A screened interlayer exciton

For layers 3 apart with screening length r₀ = 10, the attraction is modelled as v = ∫₀^∞ e^(−t) dt/√(r² + 9 + 100t²). In excitonic units the relative motion in the continuum plane has H = −½∇² + V, with V = −v. Enclose E, the lowest level with angular momentum m = 3.

Bounds are rounded outwards (lower ones down, upper ones up), and coefficients so as to lower each tangent and raise the parabola. Gaps and percentages come from the printed numbers.

On radial functions, with measure r dr, H = −½(d²/dr² + (1/r)d/dr) + 4.5/r² + V. Near 0, v ≈ 0.1565, and far out v ≈ 1/r − 104.5/r³. Since V ≥ −1/r, the Coulomb level with no nodes, n = 7/2, gives E ≥ −1²/(2·3.5²) = −2/49. V is convex in 1/r, so it lies above its tangent at r = 18, −0.00958 − 0.6833/r. Hence E ≥ −0.00958 − 0.6833²/(2·3.5²) ≥ −0.02864. V is concave in r², so it lies below the parabola −0.0572 + 0.00003485r² that touches at r = 22. Its frequency is ω = √0.0000697, so E ≤ −0.0572 + 4ω ≤ −0.0238.

The positive function ψ = r³ (r + 4.4)^(1.012) exp(−0.23r) has
  Hψ/ψ = V − 0.02645 + 1.03776/(r + 4.4) − 0.006072/(r + 4.4)².
Interval arithmetic shows that this exceeds −0.0279 everywhere, so by Barta's theorem E does too.
Some values, each from the unrounded v:
r | r·v | V | tangent | parabola | Hψ/ψ
0.6 | 0.0930 | −0.155 | −1.15 | −0.0572 | 0.0259
2 | 0.285 | −0.142 | −0.351 | −0.0571 | −0.00672
5 | 0.540 | −0.108 | −0.146 | −0.0563 | −0.0241
10 | 0.732 | −0.0732 | −0.0779 | −0.0537 | −0.0276
20 | 0.873 | −0.0437 | −0.0437 | −0.0433 | −0.0276
30 | 0.926 | −0.0309 | −0.0324 | −0.0258 | −0.0272
50 | 0.967 | −0.0193 | −0.0232 | 0.0299 | −0.0267
100 | 0.990 | −0.00990 | −0.0164 | 0.291 | −0.0264

Temple's E ≥ ⟨H⟩ − variance/(ρ − ⟨H⟩) needs a floor ρ under all but one level of m = 3. The tangent at r = 26, with n = 9/2, gives −0.00476 − 0.7863²/(2·4.5²) ≥ −0.02003. That is used as ρ. The trial φ = r³ (1 + 0.23r)exp(−0.23r) has Hφ = r³ (0.2116 − 0.0060835r)exp(−0.23r) + Vφ, so ⟨H⟩ ≈ 0.0176333 − 0.0451267 = −0.0274934, the first term being kinetic, with variance 7.86e-8. Subtracting 7.86e-8/0.00746 gives E ≥ −0.02751.

Lehmann's and Ritz's bounds from r³ (1 + αr)exp(−αr), with a geometric sequence of α chosen afresh in each row. The moments (uncertified) are Ritz's, and the variance is that of the mixture with the highest Temple bound. Gaps are relative to the binding at the best upper bound.
functions | first α | ratio | ⟨r⟩ | ⟨v⟩ | variance | lower | upper | gap/binding | seconds, given the α
1 | 0.23 | – | 20.9 | 0.0451 | 7.9e-8 | −0.027504 | −0.027493 | 4.0e-4 | 0.005
2 | 0.24 | 1.2 | 20.6 | 0.0455 | 7.3e-9 | −0.02749797 | −0.02749704 | 3.4e-5 | 0.007
3 | 0.2 | 1.2 | 20.7 | 0.0455 | 5.2e-9 | −0.02749794 | −0.02749733 | 2.2e-5 | 0.008
5 | 0.2 | 1.2 | 20.7 | 0.0455 | 1.3e-10 | −0.027497386 | −0.027497368 | 6.5e-7 | 0.01

So −0.027497386 ≤ E ≤ −0.027497368. Half of the variance comes from r < 14 with one function, and from r < 3.7 with 5. Relative to the binding energy, the earlier lower bounds fall short of the best upper one by 48% (Coulomb), 4.2% (tangent) and 1.5% (Barta).

Varying r₀:
r₀ | tangent | parabola | lower | upper
3.5 | −0.03563 | −0.0284 | −0.034422 | −0.034421
7 | −0.03152 | −0.0257 | −0.030293 | −0.030292
10 | −0.02864 | −0.0238 | −0.027498 | −0.027497
14 | −0.02564 | −0.0216 | −0.024605 | −0.024604
28 | −0.01926 | −0.01665 | −0.018484 | −0.018483